Moment hierarchy for the spin-1/2 Heisenberg model on the staggered dimer square lattice, J = (0.4, −0.5, −1)

Spins 1/2 sit on the infinite staggered dimer square lattice. Its 2D cell has two sites (A1, A2), and A2(−1,1) is A2 shifted by (−1,1) cells. Each cell's four bonds form three symmetry classes:
class 1, J₁ = 0.4: A1–A2 (making dimers)
class 2, J₂ = −0.5: A1–A2(−1,1) (making dimers)
class 3, J₃ = −1: A1–A2(−1,0), A1–A2(0,1) (making chains)
H = Σ J Sᵢ·Sⱼ counts each bond once, with ħ = 1. Bound the ground-state energy per site, e.

Bounds and proved ranges are rounded outwards (lower ends down, upper ends up), and a tiny safety margin can shift even round values. Gaps and percentages come from the printed numbers.

Let c₁, c₂, c₃ be the means of ⟨S·S⟩ over each class. Then e = 0.2 c₁ − 0.25 c₂ − c₃. Adding angular momenta shows c₁ ≥ −3/4 on a bond, −c₂ ≥ −1/4 on a bond and −c₃ ≥ −1/4 on a bond. Multiplying by 0.2, 0.25 and 1 and summing gives e ≥ −0.4625.

Any state bounds e from above. These repeat a unit along the given cell vectors, perhaps with commuting or disjoint gates on top, so that interval arithmetic can evaluate them on the infinite lattice.
optimized unit | repeated by | e ≤
ten unentangled spins | (2,−3) (1,1) | −0.2754
ten spins with 20 commuting gates exp(−iθSᶻSᶻ), one a bond, in local axes | (2,−3) (1,1) | −0.2790
one 16-site cluster | (2,2) (2,−2) | −0.2809
one 16-site cluster joined by four 4-site gates | (2,2) (2,−2) | −0.2816

The matrix ⟨P†Q⟩ over any list of operators is positive semidefinite in every state. A ground state averaged over symmetries keeps its energy, so entries can be equated under translations and 4 point operations, and many vanish or coincide by spin symmetries and time reversal. Optimizing over the remaining entries, or moments, is a semidefinite program, whose dual certificate is verified in interval arithmetic. The list is centred on A1, with 1 included, and reach is the sum of an operator's sites' distances from the centre, in bonds. For example, with A1, A2, A2(−1,1) as sites 0 to 2, the matrix's real part, summed over components, includes
P \ Q | S₀ | S₁ | S₂ | iS₀×S₁ | iS₀×S₂
S₀ | 3/4 | c₁ | c₂ | −c₁ | −c₂
S₁ | c₁ | 3/4 | ⟨S₁·S₂⟩ | c₁ | 0
S₂ | c₂ | ⟨S₁·S₂⟩ | 3/4 | 0 | c₂
iS₀×S₁ | −c₁ | c₁ | 0 | 3/8 − (1/2)c₁ | (1/2)⟨S₁·S₂⟩
iS₀×S₂ | −c₂ | 0 | c₂ | (1/2)⟨S₁·S₂⟩ | 3/8 − (1/2)c₂

rung | operators added (how many) | moments | e ≥ | relative gap to −0.2816 | uncertified c₁, c₂, c₃ | seconds
1 | Sᵢ to reach 1 (5) | 6 | −0.8268 | 194% | −0.12, 0.46, 0.69 | <0.1
2 | Sᵢ to reach 5 (61) | 90 | −0.8268 | 194% | −0.11, 0.46, 0.69 | <0.1
3 | Sᵢ·Sⱼ on bonds to reach 7 (64) | 234 | −0.3463 | 23% | −0.50, 0.19, 0.20 | 0.1
4 | Sᵢ×Sⱼ on bonds to reach 5 (36) | 383 | −0.3159 | 12% | −0.34, 0.15, 0.21 | 0.2
5 | rank-2 SᵢSⱼ on bonds to reach 5 (36) | 383 | −0.3159 | 12% | −0.34, 0.15, 0.21 | 0.2
6 | products of spins two steps apart to reach 2 (42) | 775 | −0.3034 | 7.7% | −0.33, 0.13, 0.21 | 0.5
7 | three-spin products to reach 3 (72) | 1309 | −0.2943 | 4.5% | −0.35, 0.08, 0.20 | 2
8 | Sᵢ to reach 7 (113); Sᵢ·Sⱼ on bonds to reach 9 (100); Sᵢ×Sⱼ on bonds to reach 9 (100); rank-2 SᵢSⱼ on bonds to reach 9 (100); products of spins two steps apart to reach 8 (474); three-spin products to reach 5 (136) | 6866 | −0.2911 | 3.4% | −0.32, 0.08, 0.21 | 150
Rank 2 is the symmetric traceless part of the tensor product, and pairs two steps apart get all three products. Three-spin products live on connected triples, as Sᵢ(Sⱼ·Sₖ) and Sᵢ·(Sⱼ×Sₖ). The levels of a bond require −c₂ ≥ −0.25, but rungs 1 and 2 have −0.46 and −0.46. Rung 3 has −0.19.

Starting from rung 7's −0.2943, each group of operators is either dropped or extended by one shell, and the extensions' gains were used to choose rung 8:
operators | e ≥ if dropped | next reach (how many) | moments | e ≥ if extended
Sᵢ | −0.2959 | 6 (85) | 1595 | −0.2942
Sᵢ·Sⱼ on bonds | −0.2945 | 9 (100) | 1487 | −0.2942
Sᵢ×Sⱼ on bonds | −0.2959 | 7 (64) | 1591 | −0.2937
rank-2 SᵢSⱼ on bonds | −0.2943 | 7 (64) | 1591 | −0.2943
products of spins two steps apart | −0.2953 | 4 (138) | 1913 | −0.2929
three-spin products | −0.3034 | 4 (88) | 1537 | −0.2941
Dropping three-spin products costs most, 0.0091 or 72% of that rung's gap. Of the extensions that were run, that of products of spins two steps apart gains most, 0.0014 or 11% of that rung's gap. Adding Sᵢ·Sⱼ on bonds gained 0.4805 at first, but only 0.0002 of that is lost by dropping them now.

Rung 8 raises the −0.4625 worked out above to −0.2911, with a separate certificate that isn't printed. So −0.2911 ≤ e ≤ −0.2816, which is 0.0062 to 0.0157 below the unentangled state's −0.2754. Diagonalizing 20 sites with periods (3,−2) (2,2) gives an uncertified −0.2846. Minimizing and maximizing a mean under rung 7 and e ≤ −0.2816 bounds it too.
symmetry-averaged mean | rung 8, uncertified | best trial state | proved range
c₁ | −0.324 | −0.188 | −0.546 to −0.024
c₂ | 0.083 | 0.111 | −0.101 to 0.206
c₃ | 0.205 | 0.216 | 0.151 to 0.240
S·S on A1–A1(1,0) (2 steps) | −0.080 | not run | −0.237 to 0.102
S·S on A1–A1(1,1) (2 steps) | 0.228 | not run | ≥ 0.105
S·S on A1–A2(1,0) (3 steps) | −0.134 | not run | −0.382 to 0.200
S·S on A1–A2(−2,0) (3 steps) | 0.073 | not run | not run
S·S on A1–A1(2,0) (4 steps) | −0.226 | not run | not run

At other values of J₂, rung 7 and a state with commuting gates, its repeating unit and angles chosen afresh for each row, give these bounds, beside the rung's uncertified means:
J₂ | e ≥ | e ≤ | relative gap | c₁ | c₂ | c₃ | S·S on A1–A1(1,0)
−1.1 | −0.3435 | −0.3374 | 1.8% | −0.10 | 0.21 | 0.21 | 0.10
−0.9 | −0.3232 | −0.3124 | 3.5% | −0.18 | 0.19 | 0.20 | 0.05
−0.7 | −0.3060 | −0.2951 | 3.7% | −0.27 | 0.15 | 0.20 | −0.01
−0.3 | −0.2922 | −0.2773 | 5.4% | −0.42 | −0.05 | 0.22 | −0.19
−0.1 | −0.3082 | −0.2985 | 3.2% | −0.42 | −0.23 | 0.23 | −0.28
0.3 | −0.3661 | −0.3507 | 4.4% | −0.38 | −0.34 | 0.24 | −0.28